Band bottom of a body-centred tetragonal array of antidots with space group I4mm

A particle in the infinite continuum has H = −∇²/(4π²) + V. The cell is spanned by perpendicular vectors of lengths 1, 1 and 0.8, with the extra translation (1/2, 1/2, 1/2). With centres in fractional coordinates, V = 2.5 in a ball of radius 0.06 centred at (0, 0, 0.35); V = 2.5 in balls of radius 0.12 centred at (0, 1/4, 0), (0, 3/4, 0), (1/4, 0, 0) and (1/4, 1/2, 1/2); and V = 0 elsewhere. Bound its least energy E₀.

Bounds are rounded outwards (lower ones down, upper ones up), and each term in a sum's upper bound is rounded up. Percentage widths come from the printed numbers.

The balls fill f = 2×(4π/3)×0.06³/0.8 ≈ 0.002262 and 8×(4π/3)×0.12³/0.8 ≈ 0.07238 of the cell. So ⟨V⟩ ≈ 0.18661, its variance is σ² ≈ 0.4317, and 0 ≤ E₀ ≤ 0.1867. Wave vectors are listed in the reciprocal basis, so exp(2πi G·r) is periodic for integers G = (h, j, l) with h + j + l even, and |G|² = h² + j² + 1.5625l². The ground state is periodic, and every wave but the constant has kinetic energy t = |G|² ≥ 2. Temple's bound is ⟨V⟩ − σ²/(2 − ⟨V⟩) ≥ −0.052, no better than min V. Capping all those t at 2 lowers H to 2 + V minus 2 times the projector on the constant. So E is a lower bound if 2 + V − E is positive, with harmonic mean at least 2. At E = 0.0845 that mean is 1/(0.002262/4.4155 + 0.07238/4.4155 + 0.925358/1.9155) ≈ 2.00002.

The Fourier coefficients are V(G) = Σ V f F S, where F = 3(sin x − x cos x)/x³ at x = 2π|G| × radius, and S is the mean of exp(−2πi G·r) over the centres. Let w sum |V(G)|² over a set of equivalent G, so that by Parseval the w total σ². Off the constant, H ≥ t, so by the Schur complement any E below 2 with Σ w/(t − E) ≤ ⟨V⟩ − E is a lower bound. Try E = 0.1229, with F and w calculated from unrounded values:

G | count | t | x | F | S | w | w/(t − 0.1229) ≤
(1, 1, 0) | 4 | 2 | 0.53, 1.07 | 0.972, 0.891 | 1, 0 | 0.000121 | 0.00007
(1, 0, 1) | 8 | 2.5625 | 0.60, 1.21 | 0.964, 0.862 | −0.588 − 0.809i, 0.5 | 0.04487 | 0.01840
(2, 0, 0) | 4 | 4 | 0.75, 1.51 | 0.944, 0.790 | 1, 0 | 0.000114 | 0.00003
(0, 0, 2) | 2 | 6.25 | 0.94, 1.88 | 0.914, 0.687 | −0.309 + 0.951i, 1 | 0.03016 | 0.00493
(2, 1, 1) | 16 | 6.5625 | 0.97, 1.93 | 0.910, 0.673 | −0.588 − 0.809i, −0.5 | 0.06570 | 0.01021
(2, 2, 0) | 4 | 8 | 1.07, 2.13 | 0.891, 0.613 | 1, −1 | 0.04488 | 0.00570
(1, 1, 2) | 8 | 8.25 | 1.08, 2.17 | 0.888, 0.603 | −0.309 + 0.951i, 0 | 0.000202 | 0.00003
(3, 1, 0) | 8 | 10 | 1.19, 2.38 | 0.865, 0.536 | 1, 0 | 0.000191 | 0.00002

The remaining 0.24546, or 57% of σ², has t ≥ 10.25 and adds at most 0.02424. The total, 0.06363, is under ⟨V⟩ − E ≥ 0.06371, so E₀ ≥ 0.1229, which beats 0.0845.

Now keep all waves below t = Λ, and write [g] for a function's matrix in them. Schur's bound subtracts ([V²] − [V]²)/(Λ − E) from [V]. Capping the kinetic energy at Λ replaces [V] by [1/(Λ + V − E)]⁻¹ − Λ + E, since a positive g is at least [1/g]⁻¹. Either way, E is a lower bound if t plus that matrix has no eigenvalue below E.

waves | Λ | Ritz (upper) | Schur | capped | width/(⟨V⟩ − E₀) | time
1 | 2 | 0.19 | −0.03 | 0.08 | 285% | 3 ms
17 | 6.25 | 0.170 | 0.115 | 0.129 | 106% | 5 ms
47 | 10 | 0.155 | 0.136 | 0.138 | 44% | 8 ms
167 | 22.25 | 0.1490 | 0.1449 | 0.1451 | 10% | 65 ms
369 | 38.6 | 0.1486 | 0.1464 | 0.1465 | 5.4% | 0.5 s
995 | 72 | 0.14804 | 0.14731 | 0.14733 | 1.8% | 8.4 s

So 0.14733 ≤ E₀ ≤ 0.14804. The table's percentages take ⟨V⟩ − E₀ as 0.03857. From 167 waves on, the width falls about as Λ^−1.5. The Ritz state has kinetic energy 0.031, and 0.22% and 4.5% of its weight in the two sets of balls, which fill 0.23% and 7.2%.

Second-order perturbation theory has Σw/t ≈ 0.00006 + 0.01751 + 0.00003 + 0.00483 + 0.01001 + 0.00561 + 0.00002 + 0.00002, plus at most 0.02395. Its energy, in [0.1245, 0.1486], isn't placed on either side of E₀ by these bounds.

At other strengths:

V scaled by | ⟨V⟩ | capped, one wave | E₀ from 369 waves
−1 | −0.1866 | −0.9101 | [−0.2521, −0.2481]
0.25 | 0.0467 | 0.0360 | [0.04370, 0.04386]
1 | 0.1866 | 0.0845 | [0.1465, 0.1486]
4 | 0.7464 | 0.1257 | [0.353, 0.371]